Magnetization steps of spins 3/2 on a polyhedron of 5 triangles, 3 quadrilaterals and 3 pentagons

All 12 sites have spin s = 3/2. H = Σ J Sᵢ·Sⱼ over 21 bonds:
J = 1 on the path 1–2–…–12, 1–3, 1–10, 2–8, 3–5, 4–11, 4–12, 5–7, 6–9, 8–10, 9–12
Bound the lowest energy E(S) of each total spin. With M the total Sᶻ, which M are provably the ground state's in H − hM?

Bounds on E(S) are rounded outwards (lower ones down, upper ones up). Gaps come from the printed bounds.

The polarized state has E(18) = 21×2.25 = 47.25. A magnon Σ uᵢS⁻ᵢ lowers this by ε if εuᵢ = Σⱼ J sⱼ(uᵢ − uⱼ). Here Σⱼ J sⱼ is 4.5 on {1,2,6,7,11,12} and 6 on {3,4,5,8,9,10}, which leads to ε(ε − 3)(ε − 6)²(ε − 9)²(ε³ − 15ε² + (261/4)ε − 621/8)² = 0. The largest ε is 9 (2-fold). With each spin split into 2s spins 1/2, magnons are bosons whose hard cores and SᶻSᶻ repulsion (J > 0) only raise the energy, so E(18 − k) ≥ 47.25 − 9k, and ε is the saturation field. A mode with this ε has u = 2 on {8}, 1 on {1,5,11}, −1 on {2,4,7} and −2 on {10}, and 0 elsewhere.

For S = 12, split H − 7M into solvable pieces, whose minima add up to a lower bound. S(A) sums the spins on the sites A, and a ⊗ b → c gives the sizes of two spins and of their sum. M′ is a piece's own M:
  S₈·S(2,7) − 3.5M′ is least at 3/2 ⊗ 3 → 5/2: −3.5 − 3.5×(5/2) = −12.25; likewise S₉·S(6,12) and S₁₀·S(1,11)
  0.5 S(1,2,3)² − 3.5M′ is least at spin 5/2: 0.5×8.75 − 3.5×(5/2) = −4.375; likewise S(4,11,12)² and S(5,6,7)²
  0.5 S(3,4,5)² − 3.5M′ is least at spin 5/2: 0.5×8.75 − 3.5×(5/2) = −4.375
  0.5 S(8,9,10)² − 3.5M′ is least at spin 5/2: 0.5×8.75 − 3.5×(5/2) = −4.375
The pieces' fields total 2×3.5 = 7 on every site. Subtract the squares' s(s+1) terms, 28.125. The sum is −3×12.25 − 3×4.375 − 4.375 − 4.375 − 28.125 = −86.75, so at M = S, E(S) ≥ −86.75 + 7S.

A moment bound minimizes ⟨H⟩ requiring only ⟨O†O⟩ ≥ 0 for spin polynomials O of a given degree, and that S² acts as S(S+1) in the moments used. From degree 2 it also uses two facts about a sector's lowest state: ⟨[H, Sᵢ·Sⱼ×Sₖ]⟩ = 0, and ⟨[O, [H, O]]⟩ ≥ 0 for O = Σ c Sᵢ·Sⱼ. At S = 12 the sizes are 14 (<0.1 s) and 408 (0.4 s) moments. Certified bounds on E(S), with the pieces retuned for each S:
S | multiplets | magnons ≥ | pieces ≥ | degree 1 ≥ | degree 2 ≥ | trial ≤
17 | 11 | 38.250 | 38.250 | 21.250 | 37.907 | 38.250
16 | 66 | 29.250 | 29.250 | 13.039 | 29.147 | 29.762
15 | 286 | 20.250 | 20.250 | 5.353 | 20.936 | 21.747
14 | 989 | 11.250 | 11.750 | −1.814 | 13.267 | 14.252
13 | 2871 | 2.250 | 4.250 | −8.465 | 6.137 | 7.264
12 | 7216 | −6.750 | −2.750 | −14.607 | −0.453 | 0.782
11 | 16,016 | −15.750 | −9.500 | −20.245 | −6.506 | −5.174
10 | 31,812 | −24.750 | −15.750 | −25.384 | −12.022 | −10.629
9 | 57,068 | −33.750 | −21.750 | −30.031 | −17.007 | −15.576
8 | 93,016 | −42.750 | −26.500 | −34.192 | −21.464 | −20.012
7 | 138,216 | −51.750 | −31.250 | −37.874 | −25.400 | −23.950
6 | 187,396 | −60.750 | −35.550 | −41.081 | −28.821 | −27.386
5 | 231,308 | −69.750 | −39.250 | −43.821 | −31.732 | −30.339
4 | 258,192 | −78.750 | −41.250 | −46.096 | −34.133 | −32.796
3 | 256,816 | −87.750 | −42.750 | −47.911 | −36.029 | −34.785
2 | 220,286 | −96.750 | −44.250 | −49.269 | −37.427 | −36.275
1 | 149,226 | −105.750 | −44.250 | −50.174 | −38.339 | −37.278
0 | 52,844 | −114.750 | −44.250 | −50.626 | −38.775 | −37.816

Relative to the spectrum's width, about 47.25 + 37.816 = 85.066, the worst gaps to the trial energies are 90% for magnons (at S = 0), 10% for pieces (at S = 5), 20% for degree 1 (at S = 17) and 1.7% for degree 2 (at S = 8).

M = S is lowest wherever its trial energy − hS is below the lower bound − hS′ of every other spin S′. That proves no step below saturation.